Which occupied and virtual blocks of T1 and T2 matter: 6 electrons in 7 orbitals of borole with its B–H6 bond stretched to 1.35 Å

Borole (C₄H₅B, SMILES B1C=CC=C1, with its heavy atoms numbered from the left), with its B–H6 bond stretched from 1.17 to 1.35 Å. Bond lengths in Å: B–C5 1.58; C5–H10 1.08. We keep 6 electrons in 7 localized RHF/6-31G* orbitals, and freeze the other 28. Filled in the mean field: 1 = σ(C5–H10), 2 = σ(B–C5), 3 = σ(B–H6). Empty: 4 = p(B), 5 = σ*(B–C5), 6 = σ*(C5–H10), 7 = σ*(B–H6).

H = Σ h_pq E_pq + ½ Σ (pq|rs)(E_pq E_rs − δ_qr E_ps), where E_pq = a_p†a_q + b_p†b_q, and a and b annihilate up and down electrons. Our bounds are for this finite model, defined by these rounded integrals, with h_pq = h_qp, (pq|rs) = (qp|rs) = (rs|pq) and all others zero. Repulsion integrals under 10 were replaced by their mean field. All energies are in millihartree.
h11 = −2547, h22 = −2727, h33 = −2132, h44 = −1809, h55 = −1786, h66 = −1644, h77 = −1532, h12 = −125, h13 = −6, h15 = 71, h16 = −222, h17 = 14, h23 = −60, h25 = 115, h26 = −34, h27 = −31, h35 = −84, h37 = −155, h56 = 83, h57 = −116, h67 = −48
(11|11) = 697, (11|22) = 401, (11|33) = 197, (11|44) = 238, (11|55) = 386, (11|66) = 651, (11|77) = 207, (22|22) = 671, (22|33) = 311, (22|44) = 405, (22|55) = 586, (22|66) = 415, (22|77) = 348, (33|33) = 592, (33|44) = 387, (33|55) = 339, (33|66) = 195, (33|77) = 570, (44|44) = 476, (44|55) = 418, (44|66) = 240, (44|77) = 412, (55|55) = 563, (55|66) = 399, (55|77) = 374, (66|66) = 661, (66|77) = 207, (77|77) = 592
(12|12) = 16, (15|15) = 17, (16|16) = 158, (24|24) = 24, (25|25) = 130, (26|26) = 21, (27|27) = 15, (34|34) = 32, (35|35) = 18, (37|37) = 144, (45|45) = 31, (47|47) = 30, (56|56) = 20, (57|57) = 22
(11|12) = 19, (11|17) = −14, (11|25) = −101, (11|26) = 27, (11|35) = 21, (11|37) = 25, (11|57) = 15, (22|12) = 11, (22|15) = −27, (22|16) = 99, (22|25) = −50, (22|26) = −11, (22|27) = −18, (22|35) = 32, (22|37) = 72, (22|57) = 11, (33|15) = −14, (33|16) = 19, (33|25) = 62, (33|27) = 24, (33|35) = −11, (33|37) = −40, (44|15) = −18, (44|16) = 37, (44|23) = 10, (44|25) = 70, (44|26) = −10, (44|37) = 85, (55|15) = −20, (55|16) = 97, (55|25) = −30, (55|26) = −11, (55|27) = −14, (55|35) = 21, (55|37) = 78, (66|12) = 12, (66|17) = −12, (66|25) = −110, (66|26) = 20, (66|27) = −11, (66|35) = 22, (66|37) = 26, (66|57) = 13, (77|15) = −17, (77|16) = 25, (77|25) = 71, (77|27) = 19, (77|37) = −36
(12|15) = −13, (12|16) = 10, (12|25) = −12, (12|26) = 15, (12|56) = −13, (15|26) = −11, (15|56) = 15, (16|25) = −43, (23|25) = 11, (24|34) = 15, (24|45) = 26, (24|47) = 13, (25|27) = 10, (25|37) = 23, (26|56) = −17, (27|57) = 14, (34|45) = 15, (34|47) = 28, (35|57) = 16, (45|47) = 14

We want the energy E of the lowest singlet to within 0.2, using only some blocks of the three-index conditions. A block takes each factor from one class of the mean field's orbitals: occupied (o), {1,2,3}; virtual (v), {4,5,6,7}. The variational 2-RDM (two-electron reduced density matrix) lower bound, or bootstrap, is a semidefinite program. Its unknowns are the one- and two-body moments (expectation values), and it minimizes ⟨H⟩ under conditions that the true state meets. The moments that it finds, the minimizer, need not be those of any state. They can be taken real, and averaged over spin rotations and the changes of orbitals' signs that leave H unchanged. We start with the sum rules ⟨N⟩ = 6, ⟨E_pq N⟩ = 6⟨E_pq⟩ and ⟨S²⟩ = 0, and with ⟨O†O⟩ ≥ 0 for every O that removes two electrons (the P condition), adds two (Q) or moves one (G). At each step we try further conditions, shortlist them, and from that list keep the cheapest that meets the target, or else the cheapest that gains at least two thirds as much as the best. A new block can be a matrix of its own, or share one with other blocks, which adds the entries between them. If it joins the last matrix that we kept, we count only the rise in cost.

For orbital 1, say, α1 = a1†a1, β1 = b1†b1, α1′ = 1 − α1, n1 = E11, m1 = 2 − n1, S1 is its spin, and z1 and d1 project on zero and double occupation. A configuration lists the number of electrons in each orbital. The upper bound comes from a truncated configuration-interaction (CI) trial state, here multireference CISD (up to two electrons moved from 2220000, 2200002 or 0220020), at −9291.906. Its main configurations, with their weights rounded down, are 2220000 97.3%, 2200002 1.0%, 0220020 0.72%, 2020200 0.50%, 1120110 0.11%, 2202000 0.06%. We build several such states with the help of full CI, which is affordable here, and pick one with a small error. Full CI also guides the search, by showing how much is left to gain. Numbers are computed in floating point unless they are called proved. Proved bounds are rounded outwards. Unproved energies and gains can be off by 1 in their last digit, as we round them so that they add up. Working uses the printed numbers, an expectation value given without working uses the unrounded moments, and a 0 may be a small number rounded.

Step 1. P, Q and G give −9294.314, which leaves a gap of 2.408. We show a few of the moments, rounded, in units of 10⁻⁵. We mostly pick ones that differ a lot from the trial state's, or that a test below depends on.
moment | meaning | trial state | minimizer
m1m3 | holes in σ(C5–H10) times holes in σ(B–H6) | 39 | 897
m2m3 | holes in σ(B–C5) times holes in σ(B–H6) | 130 | 1541
m3n6 | holes in σ(B–H6) times electrons in σ*(C5–H10) | 41 | 1154
E32² | a pair from σ(B–C5) to σ(B–H6) | 334 | 836
E52² | a pair from σ(B–C5) to σ*(B–C5) | −14233 | −14793
E61² | a pair from σ(C5–H10) to σ*(C5–H10) | −17087 | −17553
E72m1 | an electron from σ(B–C5) to σ*(B–H6), times holes in σ(C5–H10) | 35 | 807
Against the trial state, the minimizer changes the terms of H that move no electrons by +3.28. Among the others, it saves most on moving a pair from σ(C5–H10) to σ*(C5–H10) (−0.74), then a pair from σ(B–C5) to σ*(B–C5) (−0.73), then two electrons from σ(C5–H10) and σ(B–C5) to σ*(B–C5) and σ*(C5–H10) (−0.54).
With K = n4 + n5 + n6 + n7 electrons excited, ⟨K(K − 1)⟩/⟨K⟩ would be 1 for double excitations alone. It is 1.03 in the trial state and 1.95 in the minimizer, whose excitations come in larger bunches.

To find the numbered tests, we scan thousands of simple three-index inequalities at the minimizer, and pick a few that it breaks, favouring short ones with a large estimated gain.

Erdahl's T2 condition is ⟨O†O + OO†⟩ ≥ 0 for any sum O of products of a creator followed by two annihilators. The three-body terms cancel. T2′ extends T2 by letting each of its two squares add its own single annihilators, on any of the same orbitals, to O.
(1) This tests the amplitude for moving a pair from σ(B–C5) to σ(B–H6) with the T2′ operators u = a2†a3a7, v = b3†b2a7 and w = β1′a3, writing (u,v) for ⟨u†v + vu†⟩.
(u,u) = ⟨α2′α3α7 + α2α3′α7′⟩ = ⟨½ m3 − ¼ m2m3 + ¼ m2n7 − ¼ m3n7 − ⅓ S2·S3 − ⅓ S2·S7 + ⅓ S3·S7⟩ = ½(2552) − ¼(1541) + ¼(981) − ¼(4599) − ⅓(19) − ⅓(−15) + ⅓(−10) ≈ −18.4, which is already impossible
(v,v) = ⟨β2β3′α7 + β2′β3α7′⟩ = ⟨½ m2 − ¼ m2m3 − ¼ m2n7 + ¼ m3n7 − ⅓ S2·S3 − ⅓ S2·S7 + ⅓ S3·S7⟩ = ½(1578) − ¼(1541) − ¼(981) + ¼(4599) − ⅓(19) − ⅓(−15) + ⅓(−10) ≈ 1304
(w,w) = ⟨β1′α3 + β1′α3′⟩ = ⟨½ m1⟩ = ½(1756) = 878
(u,v) = ⟨a3†b3†b2a2⟩ = ⟨½ E32²⟩ = ½(836) = 418
(u,w) = ⟨−a7†a2β1′⟩ = ⟨−⅓ E72m1 + ⅙ E71E12⟩ = −⅓(807) + ⅙(262) ≈ −225
(v,w) = 0
For O = 4u − v + w, (O,O) = 16(−18.4) + 1304 + 878 − 8(418) + 8(−225) − 2(0) ≈ −3256, which is impossible. The trial state gives 3007.

(2) This tests the amplitude for moving a pair from σ(B–C5) to σ(B–H6) with the T2 operators u = E23a7, v = E27a3 and w = E37a2.
(u,u) = ⟨m3 − ½ m2m3 + ½ m2n7 − ½ m3n7 − 2 S2·S3⟩ = 2552 − ½(1541) + ½(981) − ½(4599) − 2(19) = −65.5, which is already impossible
(v,v) = ⟨m3 − ½ m2m3 + ½ m2n7 − ½ m3n7 − 2 S2·S7⟩ = 2552 − ½(1541) + ½(981) − ½(4599) − 2(−15) = 2.5
(w,w) = ⟨m2 − ½ m2m3 − ½ m2n7 + ½ m3n7 − 2 S3·S7⟩ = 1578 − ½(1541) − ½(981) + ½(4599) − 2(−10) = 2636.5
(u,v) = ⟨−½ m3 + ¼ m2m3 − ¼ m2n7 + ¼ m3n7 + S2·S3 + S2·S7 − S3·S7⟩ = −½(2552) + ¼(1541) − ¼(981) + ¼(4599) + 19 + (−15) − (−10) = 27.75
(u,w) = ⟨−½ E32²⟩ = −½(836) = −418
(v,w) = ⟨−½ E32²⟩ = −½(836) = −418
For O = 7u + 6v + 2w, (O,O) = 49(−65.5) + 36(2.5) + 4(2636.5) + 84(27.75) + 28(−418) + 24(−418) = −11978.5, which is impossible. The trial state gives 18054.

T1 is like T2, but for products of three annihilators.
A condition's cost is its number of Lagrange multipliers: one for an equation or inequality, and r(r + 1)/2 for each spin block with r rows, which makes 3724 for P, Q and G. Its least eigenvalue is that of its matrix at the current minimizer, in the moments' units, with a row for each distinct product of operators. Its gain is the rise in the bound when we add it and solve again.
condition | cost | least eigenvalue | gain
T1 on ooo | 37 | 97760 | 0.000
T1 on oov | 744 | −135 | 0.517
T1 on ovv | 1347 | −109 | 0.557
T1 on vvv | 220 | 97736 | 0.000
T2 on o†oo | 423 | −64 | 0.010
T2 on o†ov | 3294 | −225 | 0.673
T2 on o†vv | 1347 | 97560 | 0.000
T2 on v†oo | 744 | 97623 | 0.000
T2 on v†ov | 5832 | −141 | 0.785
T2 on v†vv | 2380 | −38 | 0.023
We keep T1 on ovv, and the gap falls to 1.851.

Step 2.
moment | meaning | trial state | minimizer
d6 | σ*(C5–H10) doubly occupied | 745 | 796
m1m3 | holes in σ(C5–H10) times holes in σ(B–H6) | 39 | 765
m2m3 | holes in σ(B–C5) times holes in σ(B–H6) | 130 | 1228
n5n6 | electrons in σ*(B–C5) times electrons in σ*(C5–H10) | 136 | 536
E42E43 | electrons from σ(B–C5) to p(B) and from σ(B–H6) to p(B) | −3127 | −5243
⟨K(K − 1)⟩/⟨K⟩ is 1.72, against 1.03 in the trial state.

(3) This tests the amplitude for moving two electrons from σ(C5–H10) and σ*(B–C5) to σ(B–C5) and σ*(C5–H10) with the T2 operators u = b6†a1a6 and v = b5†a2a6.
(u,u) = ⟨α1α6β6′ + α1′α6′β6⟩ = ⟨½ n6 − d6 + ⅔ S1·S6⟩ = ½(1674) − 796 + ⅔(−70) ≈ −5.7, which is already impossible
(v,v) = ⟨α2β5′α6 + α2′β5α6′⟩ = ⟨½ n6 + ¼ m2n5 − ¼ m2n6 − ¼ n5n6 + ⅓ S2·S5 + ⅓ S2·S6 + ⅓ S5·S6⟩ = ½(1674) + ¼(2420) − ¼(600) − ¼(536) + ⅓(−102) + ⅓(66) + ⅓(−48) = 1130
(u,v) = ⟨−a2†b6†b5a1⟩ = ⟨−⅓ E21E65 − ⅙ E61E25⟩ = −⅓(1024) − ⅙(−1033) ≈ −169
For O = 9u + v, (O,O) = 81(−5.7) + 1130 + 18(−169) ≈ −2374, which is impossible. The trial state gives 235.

(4) This tests the spins and occupations of σ(B–C5) and σ*(C5–H10) with the T2 operators u = E51a6, v = E62a6 and w = n6a2.
(u,u) = ⟨n6 + ½ m1n5 − ½ m1n6 − ½ n5n6 − 2 S1·S5⟩ = 1674 + ½(408) − ½(3221) − ½(536) − 2(50) = −100.5, which is already impossible
(v,v) = ⟨n6 − d6 − 2 S2·S6⟩ = 1674 − 796 − 2(66) = 746
(w,w) = ⟨n6 + 2 d6⟩ = 1674 + 2(796) = 3266
(u,v) = ⟨E62E15⟩ = 62
(u,w) = ⟨−½ E62E15⟩ = −½(62) = −31
(v,w) = ⟨−½ n6 − d6⟩ = −½(1674) − 796 = −1633
For O = 2u − 2v − w, (O,O) = 4(−100.5) + 4(746) + 3266 − 8(62) − 4(−31) + 4(−1633) = −1056, which is impossible. The trial state gives 191.

From here on we list a block on its own only if its least eigenvalue is negative, and among the six lowest for single blocks. We try only a few shared matrices: up to five that add a block to the last matrix that we kept and, from step 3, up to two that pair new blocks of the other type, T1 or T2. Where there are more to choose from, we compare their least eigenvalues, and favour low ones. We solve with 12 conditions, and list 8.
condition | cost | least eigenvalue | gain
T1 on oov | 744 | −93 | 0.417
T2 on o†oo | 423 | −31 | 0.003
T2 on o†ov | 3294 | −131 | 0.342
T2 on v†ov | 5832 | −107 | 0.459
T2 on v†vv | 2380 | −13 | 0.009
T1 on ovv and ooo in one matrix | 439 | −52 | 0.089
T1 on ovv and oov in one matrix | 2688 | −122 | 0.721
T1 on ovv and vvv in one matrix | 1252 | −8.6 | 0.027
We keep T1 on ovv and oov in one matrix, and the gap falls to 1.130.

Step 3. The unit is now 10⁻⁴.
moment | meaning | trial state | minimizer
m2m3 | holes in σ(B–C5) times holes in σ(B–H6) | 13 | 96
m2n4 | holes in σ(B–C5) times electrons in p(B) | 20 | 76
m3n4 | holes in σ(B–H6) times electrons in p(B) | 38 | 86
E32² | a pair from σ(B–C5) to σ(B–H6) | 33 | 58
E42E43 | electrons from σ(B–C5) to p(B) and from σ(B–H6) to p(B) | −313 | −448
⟨K(K − 1)⟩/⟨K⟩ is 1.57, against 1.03 in the trial state.

(5) This tests the amplitude for moving a pair from σ(B–C5) to σ(B–H6) with the T2 operators u = b3†a2a5, v = b3†a2a3 and w = b2†a3a5.
(u,u) = ⟨α2β3′α5 + α2′β3α5′⟩ = ⟨½ m2 − ¼ m2m3 − ¼ m2n5 + ¼ m3n5 + ⅓ S2·S3 + ⅓ S2·S5 + ⅓ S3·S5⟩ = ½(148) − ¼(96) − ¼(233) + ¼(55) + ⅓(−4) + ⅓(−10) + ⅓(0) ≈ 0.8
(v,v) = ⟨α2α3β3′ + α2′α3′β3⟩ = ⟨½ m3 − z3 + ⅔ S2·S3⟩ = ½(254) − 121 + ⅔(−4) ≈ 3.3
(w,w) = ⟨β2′α3α5 + β2α3′α5′⟩ = ⟨½ m3 − ¼ m2m3 + ¼ m2n5 − ¼ m3n5 + ⅓ S2·S3 + ⅓ S2·S5 + ⅓ S3·S5⟩ = ½(254) − ¼(96) + ¼(233) − ¼(55) + ⅓(−4) + ⅓(−10) + ⅓(0) ≈ 143
(u,v) = ⟨−a5†a3α2′ + a5†a3β3′⟩ = ⟨½ E53m3 − ⅙ E53m2 − ⅙ E52E23⟩ = ½(−1) − ⅙(14) − ⅙(4) = −3.5
(u,w) = ⟨−a3†b3†b2a2⟩ = ⟨−½ E32²⟩ = −½(58) = −29
(v,w) = ⟨a5†b3†b2a2⟩ = ⟨½ E32E52⟩ = ½(3) = 1.5
For O = 5u + 2v + w, (O,O) = 25(0.8) + 4(3.3) + 143 + 20(−3.5) + 10(−29) + 4(1.5) ≈ −178, which is impossible. The trial state gives 149.

(6) This tests the amplitude for moving a pair from σ(B–H6) to σ*(B–H6) with the T1 operators u = a3b3a4, v = a2b2a4 and w = a4a7b7.
(u,u) = ⟨α3β3α4 + α3′β3′α4′⟩ = ⟨½ n4 + z3 − ½ m3n4⟩ = ½(48) + 121 − ½(86) = 102
(v,v) = ⟨α2β2α4 + α2′β2′α4′⟩ = ⟨½ n4 + z2 − ½ m2n4⟩ = ½(48) + 62 − ½(76) = 48
(w,w) = ⟨α4α7β7 + α4′α7′β7′⟩ = ⟨1 − ½ n4 − n7 + d7 + ½ n4n7⟩ = 10000 − ½(48) − 231 + 112 + ½(35) = 9874.5
(u,v) = ⟨a3†b3†b2a2⟩ = ⟨½ E32²⟩ = ½(58) = 29
(u,w) = ⟨a7†b7†b3a3⟩ = ⟨½ E73²⟩ = ½(−2084) = −1042
(v,w) = ⟨a7†b7†b2a2⟩ = ⟨½ E72²⟩ = ½(−197) = −98.5
For O = 10u − 3v + w, (O,O) = 100(102) + 9(48) + 9874.5 − 60(29) + 20(−1042) − 6(−98.5) = −1482.5, which is impossible. The trial state gives 309.

We solve with 12 conditions, and list 7.
condition | cost | least eigenvalue | gain
T2 on o†ov | 3294 | −6.3 | 0.121
T2 on v†ov | 5832 | −2.6 | 0.082
T2 on v†vv | 2380 | −3.3 | 0.013
T1 on ovv, oov and ooo in one matrix | 739 | −3.5 | 0.086
T1 on ovv, oov and vvv in one matrix | 2020 | −17 | 0.499
T2 on o†vv and v†ov in one matrix | 12651 | −16 | 0.478
T2 on o†ov and v†oo in one matrix | 7062 | −11 | 0.300
We keep T1 on ovv, oov and vvv in one matrix, and the gap falls to 0.631.

Step 4.
moment | meaning | trial state | minimizer
d4 | p(B) doubly occupied | 14 | 19
m2m3 | holes in σ(B–C5) times holes in σ(B–H6) | 13 | 61
m3n6 | holes in σ(B–H6) times electrons in σ*(C5–H10) | 4 | 49
S2·S4 | spin correlation of σ(B–C5) and p(B) | 0 | 1
E61² | a pair from σ(C5–H10) to σ*(C5–H10) | −1709 | −1727
Against the trial state, the minimizer changes the terms of H that move no electrons by +1.46. Among the others, it saves most on moving a pair from σ(C5–H10) to σ*(C5–H10) (−0.30), then two electrons from σ(C5–H10) and σ(B–C5) to σ*(B–C5) and σ*(C5–H10) (−0.25), then an electron from σ(B–C5) to σ*(B–H6) (−0.18).
⟨K(K − 1)⟩/⟨K⟩ is 1.44, against 1.03 in the trial state.

(7) This tests the spins and occupations of σ(B–C5) and p(B) with the T2 operators u = E42a4 and v = n4a2.
(u,u) = ⟨n4 − d4 − 2 S2·S4⟩ = 38 − 19 − 2(1) = 17
(v,v) = ⟨n4 + 2 d4⟩ = 38 + 2(19) = 76
(u,v) = ⟨−½ n4 − d4⟩ = −½(38) − 19 = −38
For O = 2u + v, (O,O) = 4(17) + 76 + 4(−38) = −8, which is impossible. The trial state gives 0.

We solve with 10 conditions, and list 6.
condition | cost | least eigenvalue | gain
T2 on o†ov | 3294 | −1.9 | 0.031
T2 on v†ov | 5832 | −2.2 | 0.055
T2 on v†vv | 2380 | −2.7 | 0.008
T1 on ovv, oov, vvv and ooo in one matrix | 903 | −0.80 | 0.027
T2 on o†ov and v†ov in one matrix | 17766 | −4.5 | 0.172
T2 on v†ov and v†vv in one matrix | 15508 | −4.4 | 0.128
We keep T2 on v†ov and v†vv in one matrix, and the gap falls to 0.503.

Step 5.
moment | meaning | trial state | minimizer
m1m3 | holes in σ(C5–H10) times holes in σ(B–H6) | 4 | 35
m3n6 | holes in σ(B–H6) times electrons in σ*(C5–H10) | 4 | 41
n6n7 | electrons in σ*(C5–H10) times electrons in σ*(B–H6) | 4 | 39
E61² | a pair from σ(C5–H10) to σ*(C5–H10) | −1709 | −1721
E61E52 | electrons from σ(C5–H10) to σ*(C5–H10) and from σ(B–C5) to σ*(B–C5) | 614 | 637
⟨K(K − 1)⟩/⟨K⟩ is 1.31, against 1.03 in the trial state.

We solve with 9 conditions, and list 5.
condition | cost | least eigenvalue | gain
T2 on o†ov | 3294 | −0.29 | 0.002
T2 on v†ov, v†vv and o†oo in one matrix | 5391 | −0.91 | 0.058
T2 on v†ov, v†vv and o†ov in one matrix | 17406 | −2.3 | 0.120
T2 on v†ov, v†vv and o†vv in one matrix | 10323 | −2.2 | 0.107
T2 on v†ov, v†vv and v†oo in one matrix | 7368 | −1.2 | 0.026
The last addition has cut the gain of T2 on o†ov from 0.031 to 0.002. We keep T2 on v†ov, v†vv and o†vv in one matrix, and the gap falls to 0.396.

Step 6.
moment | meaning | trial state | minimizer
m1m3 | holes in σ(C5–H10) times holes in σ(B–H6) | 4 | 21
m3n6 | holes in σ(B–H6) times electrons in σ*(C5–H10) | 4 | 26
n6n7 | electrons in σ*(C5–H10) times electrons in σ*(B–H6) | 4 | 22
E61² | a pair from σ(C5–H10) to σ*(C5–H10) | −1709 | −1718
E61E52 | electrons from σ(C5–H10) to σ*(C5–H10) and from σ(B–C5) to σ*(B–C5) | 614 | 632

We solve with 7 conditions, and list 3.
condition | cost | least eigenvalue | gain
T2 on v†ov, v†vv, o†vv and o†oo in one matrix | 6849 | −1.9 | 0.120
T2 on v†ov, v†vv, o†vv and o†ov in one matrix | 21510 | −3.4 | 0.143
T2 on v†ov, v†vv, o†vv and v†oo in one matrix | 9312 | −0.88 | 0.044
We keep T2 on v†ov, v†vv, o†vv and o†oo in one matrix, and the gap falls to 0.276.

Step 7. The unit is now 10⁻⁵.
moment | meaning | trial state | minimizer
n4 | electrons in p(B) | 288 | 325
m2m3 | holes in σ(B–C5) times holes in σ(B–H6) | 130 | 194
m3n6 | holes in σ(B–H6) times electrons in σ*(C5–H10) | 41 | 82
E61² | a pair from σ(C5–H10) to σ*(C5–H10) | −17087 | −17148
E61E52 | electrons from σ(C5–H10) to σ*(C5–H10) and from σ(B–C5) to σ*(B–C5) | 6143 | 6307
Against the trial state, the minimizer changes the terms of H that move no electrons by +0.789. Among the others, it saves most on moving two electrons from σ(C5–H10) and σ(B–C5) to σ*(B–C5) and σ*(C5–H10) (−0.140), then a pair from σ(C5–H10) to σ*(C5–H10) (−0.096), then a pair from σ(B–C5) to σ*(B–C5) (−0.084).

We solve with 5 conditions, and list 2.
condition | cost | least eigenvalue | gain
T2 on v†ov, v†vv, o†vv, o†oo and o†ov in one matrix | 23778 | −29 | 0.178
T2 on v†ov, v†vv, o†vv, o†oo and v†oo in one matrix | 10392 | −6.2 | 0.046
We keep T2 on v†ov, v†vv, o†vv, o†oo and o†ov in one matrix, and the gap falls to 0.098.

These seven additions cost 62513, and meet the target. Leaving out each matrix in turn would lose 0.006 and 0.533. So T1 on ovv, oov and vvv in one matrix, the costliest that the target can spare, could now be dropped, which would save 6055 and leave a gap of 0.104. For comparison, P, Q and G would leave 0.604 with all of T1 at a cost of 6958, or 0.076 with all of T2′ at a cost of 74781.

For the conditions that we kept, the Lagrange multipliers write H as a constant plus terms with nonnegative expectation values (a sum-of-squares certificate, too long to print). Rounding them and the trial state, checking in exact arithmetic and rounding the result outwards proves −9292.005 ≤ E ≤ −9291.905.
Evaluating the certificate in the trial state shows where the remaining gap is, rounded so as to add up: 0.007 in P, 0.001 in Q, 0.014 in G, 0.006 in T1 on ovv, oov and vvv in one matrix and 0.070 in T2 on v†ov, v†vv, o†vv, o†oo and o†ov in one matrix. Full CI gives −9291.959, so 0.053 of the gap is the trial state's own error.